Model of an ion on its third red and first blue sidebands with a Kerr term: lowest level of a sector

A doublet (σz = ±1, σ₊ = σ₋† = |↑⟩⟨↓|) couples to an untruncated oscillator a. In units of a's quantum,
H = a†a + 1.5σz + 0.5a†²a² + 0.05(a³σ₊ + a†³σ₋) + (a†σ₊ + aσ₋).
Enclose the lowest energy E among the states that H connects to |0,↓⟩ (no quanta).

Bounds are rounded outwards (lower ones down, upper ones up). Gaps, misses and percentage errors come from the printed numbers.

a³σ₊ annihilates |0,↓⟩, and a†σ₊ and a†³σ₋ alternately generate |0,↓⟩, |1,↑⟩, |4,↓⟩, |5,↑⟩, |8,↓⟩, …. In this chain d(n) = ⟨n|H|n⟩ and β(n) = ⟨n−1|H|n⟩², counting sites from 0.
|4j,↓⟩: d(2j) = 4j − 1.5 + 0.5(4j)(4j−1) = 8j² + 2j − 1.5, β(2j) = 0.0025(4j)(4j−1)(4j−2).
|4j+1,↑⟩: d(2j+1) = (4j+1) + 1.5 + 0.5(4j+1)(4j) = 8j² + 6j + 2.5, β(2j+1) = 4j+1.
Thus d = −1.5, 2.5, 8.5, 16.5, 34.5, 46.5, 76.5, 92.5, … and β = 0, 1, 0.06, 5, 0.84, 9, 3.3, 13, ….

For any weight q > 0, a link can lower the energy by at most qψ(n)² + (β/q)ψ(n−1)², by a completed square. So H ≥ diag R, with R(n) = d(n) − q(n) − β(n+1)/q(n+1) and q(0) = 0. The weights q(2j) = 0.1(4j)(4j−1) and q(2j+1) = 3.2(4j+1) give
R(2j) = 8j² + 2j − 1.5 − 0.1(4j)(4j−1) − 0.3125 = 6.4j² + 2.4j − 1.8125,
R(2j+1) = 8j² + 6j + 2.5 − 3.2(4j+1) − 0.025(4j+2) = 8j² − 6.9j − 0.75.
So R = −1.8125, −0.75, 6.9875, 0.35, 28.5875, … and E ≥ R(0) = −1.8125.

Now keep sites 0 to 3 exact. For the tail, q(2j) = 0.5(4j)(4j−1) and q(2j+1) = 3.2(4j+1) give
R(2j) = 8j² + 2j − 1.5 − 0.5(4j)(4j−1) − 0.3125 = 4j − 1.8125,
R(2j+1) = 8j² + 6j + 2.5 − 3.2(4j+1) − 0.005(4j+2) = 8j² − 6.82j − 0.71.
Beyond site 3, R(n) ≥ R(4) = 6.1875 ≥ x = −1.7365, so there the pivots of H − x, eliminated inwards by p(n) = d(n) − x − β(n+1)/p(n+1), are at least q(n). From q(4) = 28, rounding down:
p(3): 18.2365 − 0.84/28 → 18.2065
p(2): 10.2365 − 5/18.2065 → 9.9618
p(1): 4.2365 − 0.06/9.9618 → 4.2304
p(0): 0.2365 − 1/4.2304 → 0.0001
All are positive, so E ≥ −1.7365. The state ψ = (200, −47, 1) has Σψ² = 42210 and Σdψ² = −60000 + 5522.5 + 8.5 = −54469, and the links subtract 2(9400√1 + 47√0.06) ≥ 18823, so ⟨H⟩ ≤ (−54469 − 18823)/42210 ≤ −1.7363.

The coupling lowers the level by S = d(0) − E ≈ 0.236. Each row is a separate certificate, whose pivots keep more digits than the worked ones.
last site kept | lower (pivots) | upper (chain cut there) | gap/S | time
1 | −1.73660 | −1.73606 | 0.0023 | 3 ms
2 | −1.7363876 | −1.7363777 | 4.2e-5 | 3 ms
3 | −1.736386318 | −1.736386303 | 6.4e-8 | 4 ms

The bound −1.8125 misses by 32% of S, of which 74% is ⟨R⟩ − R(0) and 26% the dropped squares. Uncertified, ⟨a†a⟩ ≈ 0.0530 and ⟨σz⟩ ≈ −0.894.

Second-order perturbation theory about site 0 gives −1.5 − 1/4 ≈ −1.75000, which is too low by 5.8% of S. Fourth order adds (1/4²)(1/4 − 0.06/10) ≈ 0.01525, and the sum, −1.73475, is too high by 0.69% of S.

With the couplings scaled by λ, new round weights, and the miss and S taken from each row's upper bound:
λ | bound from the least R | E | its miss/S
0.25 | −1.52500 | [−1.51557, −1.51556] | 61%
0.5 | −1.6000 | [−1.5616, −1.5615] | 63%
1.5 | −2.250 | [−2.002, −2.001] | 50%
2 | −2.750 | [−2.333, −2.332] | 50%
3 | −3.770 | [−3.119, −3.118] | 40%